Local energies of the spin-½ Ising–Heisenberg branched chain

Each cell n ∈ ℤ has spins aₙ, bₙ and cₙ of length ½ (ħ = 1), and

H = Σₙ [aᶻₙcᶻₙ + cᶻₙaᶻₙ₊₁ + 2 aₙ·bₙ].

Bound the ground-state energy per cell, e, by Barta's inequality with Jastrow functions.

Bounds are rounded outwards (lower ones down, upper ones and ⟨H⟩ up). Gaps come from the printed bounds.

Turning every aₙ by π about z leaves no positive off-diagonal element. The ground state is then nonnegative, so for any ψ > 0, e is an average of the local energy Hψ/ψ per cell over configurations, and at least its minimum. A pattern lists the sites in the order a₁, b₁, c₁, a₂, … and repeats.

For ψ = 1 the local energy is 1 on ↑↑↑, 0 on ↑↑↓, −1 on ↑↓↑, −2 on ↑↓↓ and −1.5 on ↑↓↑↑↓↓, and a search of all patterns finds nothing lower than −2.

For ψ = Πₙ u^(2 bᶻₙcᶻₙ) v^(2 cᶻₙaᶻₙ₊₁), lowering aᶻₙ and raising bᶻₙ multiplies ψ by u^(2cᶻₙ) v^(−2cᶻₙ₋₁) (with the values before the move).

pattern | local energy | at u = 5/4, v = 4/5
↑↑↑ | 1 | 1.0000
↑↑↓ | 0 | 0.0000
↑↓↑ | −uv⁻¹ | −1.5625
↑↓↓ | −1 − u⁻¹v | −1.6400
↑↓↑↓↑↑ | −0.5 − 0.5(u⁻¹v + uv⁻¹) | −1.6013

Each piece of the local energy depends on at most four consecutive spins, so a configuration is a path through overlapping words, and the lowest is a cycle. The table shows a few, including the lowest from a search of them all, the pattern ↑↓↓, so e ≥ −1.64.

A matrix-product state of bond dimension 2 gives e ≤ −1.618033. Each row below optimizes one factor for every product of z components of its type and of even degree. Distances count places in the order above. The factors printed above were simplified, so a row of the same type can do better. A gap is the distance to −1.618033 as a fraction of |e| ≈ 1.618033.

products | factors | e ≥ | gap | some lowest patterns | ⟨H⟩ in ψ | time
pairs, distance ≤ 1 | 3 | −1.618034 | 0.000062% | ↑↓↑, ↓↑↑, ↓↑↓ | −0.531 | 0.01 s
pairs, distance ≤ 2 | 6 | −1.618034 | 0.000062% | ↑↓↑, ↓↑↑, ↓↑↓ | −0.560 | 0.01 s
pairs, distance ≤ 3 | 9 | −1.618034 | 0.000062% | ↑↓↑, ↓↑↑, ↓↑↓ | −0.560 | 0.01 s
pairs, distance ≤ 4 | 12 | −1.618034 | 0.000062% | ↑↓↑, ↓↑↑, ↓↑↓ | −0.551 | 0.02 s
pairs, distance ≤ 5 | 15 | −1.618034 | 0.000062% | ↑↓↑, ↓↑↑, ↓↑↓ | −0.552 | 0.07 s
pairs, distance ≤ 6 | 18 | −1.618034 | 0.000062% | ↑↓↑, ↓↑↑, ↓↑↓ | not computed | 0.3 s
degree ≤ 4, distance ≤ 3 | 12 | −1.618034 | 0.000062% | ↑↓↑, ↓↑↑, ↓↑↓ | −0.550 | 0.01 s
degree ≤ 4, distance ≤ 4 | 24 | −1.618034 | 0.000062% | ↑↓↑, ↓↑↑, ↓↑↓ | −0.537 | 0.05 s

So local energies and that state give −1.618034 ≤ e ≤ −1.618033. The lower bound comes from the optimized factors of the row “degree ≤ 4, distance ≤ 4”, by a separate certificate that is not printed. For comparison, locally translation-invariant density matrices on nine spins give e ≥ −1.618034 (0.6 s).